A waveguide of width 3 with two bulges

x | 0 | 3 | 5 | 11 | 17 | 19 | 23
ceiling | 3 | 1 | 4 | 1 | 4 | 1 | 3
floor | 0 | 0 | 0 | 0 | 0 | 0 | 0

Two hard walls run straight between these heights, and level beyond them. Bound the eigenvalues λₙ of −∇² below the continuum.

Bounds are rounded outwards (lower ones down, upper ones up), and all levels with the potential V are rounded down.

The continuum's edge is π²/9 = 1.096623. A cross-section of width w costs at least V = π²/w², so the lowest level of −f″ + Vf is a lower bound. Trial states f(x) times the local transverse ground state instead see W = V + (π²(a² + ab + b²)/3 + (a − b)²/4)/w², where a and b are the floor's and ceiling's slopes. So every level of −f″ + Wf is an upper bound (Born–Huang).

x | w | a, b | Ww²
0 to 3 | 3 to 1 | 0, −2/3 | 31π²/27 + 1/9 = 11.44
3 to 5 | 1 to 4 | 0, 3/2 | 7π²/4 + 9/16 = 17.83
5 to 11 | 4 to 1 | 0, −1/2 | 13π²/12 + 1/16 = 10.75
11 to 17 | 1 to 4 | 0, 1/2 | 13π²/12 + 1/16 = 10.75
17 to 19 | 4 to 1 | 0, −3/2 | 7π²/4 + 9/16 = 17.83
19 to 23 | 1 to 3 | 0, 1/2 | 13π²/12 + 1/16 = 10.75

At the energy edge − κ², the solution that decays on the left starts with f′/f = κ. By Sturm, a level lies lower exactly if f has a node or ends with f′/f < −κ. In unit steps, integrate with each step's least V at κ = 0.31, and with its largest W at κ = 0. The integration carries unrounded values.

to x | w there | least V | f′/f | largest W | f′/f
1 | 7/3 | 1.097 | 0.310 | 2.102 | 0.765
2 | 5/3 | 1.813 | 0.767 | 4.119 | 1.697
3 | 1 | 3.553 | 1.552 | 11.443 | 3.213
4 | 5/2 | 1.579 | 0.884 | 17.834 | 4.1
5 | 4 | 0.617 | 0.219 | 2.853 | 1.425
6 | 7/2 | 0.617 | −0.178 | 0.878 | 0.468
7 | 3 | 0.806 | −0.477 | 1.195 | 0.388
8 | 5/2 | 1.097 | −0.714 | 1.721 | 0.686
9 | 2 | 1.579 | −0.569 | 2.689 | 1.203
10 | 3/2 | 2.467 | 0.733 | 4.780 | 1.900
11 | 1 | 4.386 | 1.801 | 10.755 | 3.105
12 | 3/2 | 4.386 | 1.839 | 10.755 | 3.108
13 | 2 | 2.467 | 1.256 | 4.780 | 1.939
14 | 5/2 | 1.579 | 0.847 | 2.689 | 1.305
15 | 3 | 1.097 | 0.516 | 1.721 | 0.874
16 | 7/2 | 0.806 | 0.198 | 1.195 | 0.525
17 | 4 | 0.617 | −0.198 | 0.878 | 0.184
18 | 5/2 | 0.617 | −0.829 | 2.853 | 1.191
19 | 1 | 1.579 | −1.134 | 17.834 | 4.1
20 | 3/2 | 4.386 | 1.487 | 10.755 | 3.109
21 | 2 | 2.467 | 1.233 | 4.780 | 1.939
22 | 5/2 | 1.579 | 0.844 | 2.689 | 1.305
23 | 3 | 1.097 | 0.515 | 1.721 | 0.874

The first ends above −0.31 with no node, so no level is below 1.000. The second fails to show binding. These and finer steps give these levels, where with V only the first is a bound:

step | levels with V | with W
1 | 1.0072, 1.0104 | unbound
1/4 | unbound | unbound
1/32 | unbound | unbound

Neumann cuts at x = 0 and 23 leave level 1 at or above 1.318, so no level lies below the edge.